Cutting planes from counting electrons and coupling spins: 7 electrons in 7 orbitals of the radical C=CS[O]

The radical C₂H₃OS (SMILES C=CS[O], with its heavy atoms numbered from the left). Bond lengths in Å: C1–C2 1.33; C2–S 1.76; S–O 1.47. We keep 7 electrons in 7 localized ROHF/6-31G orbitals of the doublet, and freeze the other 32. Filled in the mean field: 1 = σ(C2–S), 2 = π(S–O), 3 = π(C1–C2). Half filled: 4 = π*(S–O). Empty: 5 = π*(C1–C2), 6 = σ*(C2–S), 7 = outer π(S–O). Outer orbitals lie beyond the valence shells.

H = Σ h_pq E_pq + ½ Σ (pq|rs)(E_pq E_rs − δ_qr E_ps), where E_pq = a_p†a_q + b_p†b_q, and a and b annihilate up and down electrons. Our bounds are for this finite model, defined by these rounded integrals, with h_pq = h_qp, (pq|rs) = (qp|rs) = (rs|pq) and all others zero. Repulsion integrals under 12 were replaced by their mean field. All energies are in millihartree.
h11 = −3122, h22 = −2483, h33 = −2200, h44 = −2191, h55 = −1931, h66 = −2262, h77 = −1145, h16 = −26, h23 = −94, h24 = −4, h25 = 8, h27 = 224, h34 = −60, h35 = 255, h37 = −7, h45 = −13, h47 = 4, h57 = −4
(11|11) = 620, (11|22) = 365, (11|33) = 357, (11|44) = 300, (11|55) = 371, (11|66) = 536, (11|77) = 276, (22|22) = 437, (22|33) = 219, (22|44) = 427, (22|55) = 223, (22|66) = 354, (22|77) = 375, (33|33) = 447, (33|44) = 208, (33|55) = 457, (33|66) = 351, (33|77) = 192, (44|44) = 566, (44|55) = 208, (44|66) = 307, (44|77) = 459, (55|55) = 490, (55|66) = 369, (55|77) = 192, (66|66) = 512, (66|77) = 280, (77|77) = 412
(12|12) = 21, (13|13) = 17, (15|15) = 17, (16|16) = 129, (24|24) = 132, (26|26) = 15, (27|27) = 46, (34|34) = 12, (35|35) = 136, (36|36) = 12, (47|47) = 83, (56|56) = 18
(11|16) = 36, (11|23) = 25, (11|24) = 60, (11|27) = −51, (11|35) = −99, (11|47) = −20, (22|16) = −67, (22|25) = 26, (22|27) = −61, (22|34) = 28, (22|35) = −30, (22|45) = 33, (22|47) = 18, (33|16) = 85, (33|23) = 12, (33|24) = 16, (33|25) = −26, (33|27) = −12, (33|34) = −27, (33|35) = −13, (33|45) = −28, (44|16) = −49, (44|23) = −21, (44|24) = −136, (44|27) = −76, (44|34) = 47, (44|37) = 14, (44|45) = 37, (44|47) = 105, (55|16) = 92, (55|24) = 21, (55|25) = −27, (55|27) = −14, (55|34) = −29, (55|45) = −31, (66|16) = 48, (66|23) = 18, (66|24) = 43, (66|27) = −50, (66|35) = −96, (77|16) = −43, (77|23) = −15, (77|24) = −90, (77|27) = −42, (77|34) = 36, (77|35) = −12, (77|45) = 29, (77|47) = 60
(12|14) = 13, (12|26) = −15, (13|15) = −16, (13|36) = 12, (13|56) = −16, (15|36) = −13, (15|56) = 16, (16|24) = −14, (16|25) = −23, (16|27) = 20, (16|35) = −43, (16|45) = −15, (23|24) = 17, (23|35) = −17, (24|25) = 15, (24|34) = −20, (24|35) = −14, (24|47) = −75, (24|57) = −12, (27|47) = −30, (34|35) = −17, (34|47) = 14, (35|45) = −18, (36|56) = −13

How far can a lower bound on the energy E of the lowest doublet be raised by linear inequalities that can be derived by hand, with no new matrix conditions? The variational 2-RDM (two-electron reduced density matrix) lower bound, or bootstrap, is a semidefinite program. Its unknowns are the one- and two-body moments (expectation values), and it minimizes ⟨H⟩ under conditions that the true state meets. The moments that it finds, the minimizer, need not be those of any state. They can be taken real, and averaged over spin rotations and the changes of orbitals' signs that leave H unchanged. For an open shell, averaging over rotations makes the program smaller but the bound weaker. We start with the sum rules ⟨N⟩ = 7, ⟨E_pq N⟩ = 7⟨E_pq⟩ and ⟨S²⟩ = ¾, and with ⟨O†O⟩ ≥ 0 for every O that removes two electrons (the P condition), adds two (Q) or moves one (G). At each step we try several further conditions, and keep the cheapest that gains at least two thirds as much as the best.

For orbital 1, say, α1 = a1†a1, β1 = b1†b1, α1′ = 1 − α1, n1 = E11, m1 = 2 − n1, S1 is its spin, and z1, s1 and d1 project on zero, single and double occupation. A configuration lists the number of electrons in each orbital. The upper bound comes from a truncated configuration-interaction (CI) trial state, here CISD (up to two electrons moved from 2221000), at −10936.338. Its main configurations, with their weights rounded down, are 2221000 94.3%, 2201200 3.5%, 0221020 0.54%, 2121001 0.51%, 1211110 0.24%, 2210200 0.14%. We build several such states with the help of full CI, which is affordable here, and pick one with a small error. Full CI also guides the search, by showing how much is left to gain. Numbers are computed in floating point unless they are called proved. Proved bounds are rounded outwards. Unproved energies and gains can be off by 1 in their last digit, as we round them so that they add up. Working uses the printed numbers, an expectation value given without working uses the unrounded moments, and a 0 may be a small number rounded.

Step 1. P, Q and G give −10946.263, which leaves a gap of 9.925. We show a few of the moments, rounded, in units of 10⁻⁴. We mostly pick ones that differ a lot from the trial state's, or that a test below depends on.
moment | meaning | trial state | minimizer
d5 | π*(C1–C2) doubly occupied | 374 | 448
z3 | π(C1–C2) empty | 369 | 436
m2n7 | holes in π(S–O) times electrons in outer π(S–O) | 77 | 193
S2·S4 | spin correlation of π(S–O) and π*(S–O) | −22 | −47
S3·S4 | spin correlation of π(C1–C2) and π*(S–O) | 0 | 163
S4·S5 | spin correlation of π*(S–O) and π*(C1–C2) | −1 | −150
E72 | an electron from π(S–O) to outer π(S–O) | 78 | 131
Against the trial state, the minimizer changes the terms of H that move no electrons by +16.05. Among the others, it saves most on moving an electron from π(S–O) to outer π(S–O) (−3.68), then a pair from π(C1–C2) to π*(C1–C2) (−3.52), then a pair from σ(C2–S) to σ*(C2–S) (−2.82).

To find the numbered tests, we scan thousands of simple inequalities at the minimizer, and pick a few that it breaks, favouring short ones with a large estimated gain.

(1) The spin of π*(S–O) can couple to π(C1–C2) only while that holds one electron, and S3·S4 is −¾ in a singlet and ¼ in a triplet. So S3·S4 ≤ ¼ s3.
⟨¼ s3 − S3·S4⟩ = ¼(61) − 163 ≈ −148, which is impossible. The trial state gives 13.2.

(2) X = α4 + α7 − α2′ takes integer values, so X(X − 1) ≥ 0.
⟨½X(X − 1)⟩ = ⟨α2′ − α2′α4 − α2′α7 + α4α7⟩ = 77 − 64 − 48 + 6 = −29, which is impossible. The trial state gives 3.6.

(3) The spin of π*(C1–C2) can't pair fully with π*(S–O) and σ*(C2–S) at once. They have spin j ≤ 1, and its product with a spin ½ is at least −(j + 1)/2. So S5·(S4 + S6) ≥ −s5.
⟨s5 + S4·S5 + S5·S6⟩ = 33 + (−150) + (−15) = −132, which is impossible. The trial state gives 42. Mixing in 132/174 ≈ 76% of the trial state would repair it, so alone it can close at most that much of the gap.

A triangle inequality says that the probabilities of an occupation pattern on three spin orbitals and of its opposite have a nonnegative sum.
A condition's cost is its number of Lagrange multipliers: one for an equation or inequality, and r(r + 1)/2 for each spin block with r rows, which makes 3724 for P, Q and G. Its gain is the rise in the bound when we add it and solve again.
condition | cost | gain
(1) alone | 1 | 0.323
(2) alone | 1 | 0.975
(3) alone | 1 | 0.184
(1), (2) and (3) | 3 | 1.382
(2) for every choice of orbitals | 35 | 1.018
(1) for every choice of orbitals | 42 | 0.524
(3) for every choice of orbitals | 105 | 0.413
all triangle inequalities | 728 | 1.720
We keep (1), (2) and (3), and the gap falls to 8.543.

Step 2.
moment | meaning | trial state | minimizer
d7 | outer π(S–O) doubly occupied | 7 | 23
S1·S6 | spin correlation of σ(C2–S) and σ*(C2–S) | −20 | −46
S4·S5 | spin correlation of π*(S–O) and π*(C1–C2) | −1 | −45
S4·S6 | spin correlation of π*(S–O) and σ*(C2–S) | 1 | 39
E53² | a pair from π(C1–C2) to π*(C1–C2) | −3657 | −3887

(4) X = α1′ + α4 + β6 − β1′ − α6 takes integer values, so X(X − 1) ≥ 0.
⟨½X(X − 1)⟩ = ⟨β1′ + α6 − α1′β1′ + α1′α4 − β1′α4 − α1′α6 + β1′α6 + α1′β6 − β1′β6 − α4α6 + α4β6 − α6β6⟩ = 109 + 113 − 73 + 56 − 75 − 108 + 78 + 78 − 108 − 76 + 50 − 85 = −41, which is impossible. The trial state gives 13.3. So alone it can close at most 41/54.3 ≈ 76% of the gap.

(5) Let T = S1 + S6, the spin of σ(C2–S) and σ*(C2–S), and R = S − T. They must couple to spin ½, so T·S = ½(S² + T² − R²) is 0 if T² = 0, and otherwise has these ranges: T² = ¾, −¼ to ¾; T² = 2, −½ to 1. So T² − T·S ≥ 0.
⟨T·R⟩ = ⟨S1·S2 + S1·S3 + S1·S4 + S1·S5 + S1·S7 + S2·S6 + S3·S6 + S4·S6 + S5·S6 + S6·S7⟩ = 2 + (−20) + 29 + 16 + (−1) + 4 + 17 + 39 + (−16) + 3 = 73
With T·S = T² + T·R, ⟨T² − T·S⟩ = ⟨−T·R⟩ = −73, which is impossible. The trial state gives 19.8. So alone it can close at most 73/92.8 ≈ 79% of the gap.

(6) W = 3 S4·S7 − S3·S7 vanishes unless outer π(S–O) has an unpaired electron. If only orbital 4 has one too, W ≥ −9/4, and if only 3 has, W ≥ −¼. If both have, W is ½ in the quartet and −½ ± ½√13 in the doublets. So, rounding down, W ≥ −(19/8) s7.
⟨(19/8) s7 + 3 S4·S7 − S3·S7⟩ = (19/8)(41) + 3(−42) − 8 ≈ −37, which is impossible. The trial state gives 44. So alone it can close at most 37/81 ≈ 46% of the gap.

condition | cost | gain
(4) alone | 1 | 0.114
(5) alone | 1 | 0.157
(6) alone | 1 | 0.054
(4), (5) and (6) | 3 | 0.255
(5) for every choice of orbitals | 21 | 0.163
(4) for every choice of orbitals | 105 | 0.122
(6) for every choice of orbitals | 210 | 0.168
all triangle inequalities | 728 | 0.373
We keep (4), (5) and (6), and the gap falls to 8.288.

Step 3.
moment | meaning | trial state | minimizer
d6 | σ*(C2–S) doubly occupied | 56 | 85
d7 | outer π(S–O) doubly occupied | 7 | 21
m1m3 | holes in σ(C2–S) times holes in π(C1–C2) | 24 | 201
m2n6 | holes in π(S–O) times electrons in σ*(C2–S) | 17 | 147
E53² | a pair from π(C1–C2) to π*(C1–C2) | −3657 | −3882

(7) The spin of π*(S–O) can couple to outer π(S–O) only while that holds one electron. So S4·S7 ≥ −¾ s7.
⟨¾ s7 + S4·S7⟩ = ¾(47) + (−39) = −3.75, which is impossible. The trial state gives 12.4. So alone it can close at most 3.75/16.15 ≈ 23% of the gap.

(8) X = α1′ + β2′ − α6 takes integer values, so X(X − 1) ≥ 0.
⟨½X(X − 1)⟩ = ⟨α6 + α1′β2′ − α1′α6 − β2′α6⟩ = 111 + 27 − 107 − 39 = −8, which is impossible. The trial state gives 3.8. So alone it can close at most 8/11.8 ≈ 68% of the gap.

(9) W = S1·S6 − S3·S6 vanishes unless σ*(C2–S) has an unpaired electron. If only orbital 1 has one too, W ≥ −¾, and if only 3 has, W ≥ −¼. If both have, W is 0 in the quartet and ±½√3 in the doublets. So, rounding down, W ≥ −⅞ s6.
⟨⅞ s6 + S1·S6 − S3·S6⟩ = ⅞(52) + (−45) − 19 = −18.5, which is impossible. The trial state gives 9.7. So alone it can close at most 18.5/28.2 ≈ 66% of the gap.

condition | cost | gain
(7) alone | 1 | 0.015
(8) alone | 1 | 0.069
(9) alone | 1 | 0.045
(7) for every choice of orbitals | 42 | 0.039
(8) for every choice of orbitals | 105 | 0.101
(9) for every choice of orbitals | 210 | 0.053
all triangle inequalities | 728 | 0.142
We keep (8) for every choice of orbitals, and the gap falls to 8.187.

In one more step we solve with 3 conditions, but the one that we would keep narrows the gap by under 1%. We stop without it.

Erdahl's T1 condition is ⟨O†O + OO†⟩ ≥ 0 for any sum O of products of three annihilators. The three-body terms cancel. T2 is like T1, but for products of a creator followed by two annihilators. T2′ extends T2 by letting each of its two squares add its own single annihilators, on any of the same orbitals, to O.
These three additions cost 111, and close 18% of the gap. Leaving out each addition in turn would lose 0.713, 0.102 and 0.101. For comparison, P, Q and G would leave 4.198 with all of T1 at a cost of 6958, or 1.965 with all of T2′ at a cost of 74781. On top of all of T2′, our inequalities would add next to nothing.

For the member of the multiplet with Sz = S, which S₊ annihilates, instead of the average over rotations, P, Q and G alone would cost 10675 and leave an energy gap of 5.656.

For the conditions that we kept, the Lagrange multipliers write H as a constant plus terms with nonnegative expectation values (a sum-of-squares certificate, too long to print). Rounding them and the trial state, checking in exact arithmetic and rounding the result outwards proves −10944.525 ≤ E ≤ −10936.337.
Evaluating the certificate in the trial state shows where the remaining gap is, rounded so as to add up: 0.877 in P, 1.044 in Q, 5.724 in G, 0.242 in (1), (2) and (3), 0.185 in (4), (5) and (6) and 0.115 in (8) for every choice of orbitals. Full CI gives −10937.967, so 1.629 of the gap is the trial state's own error.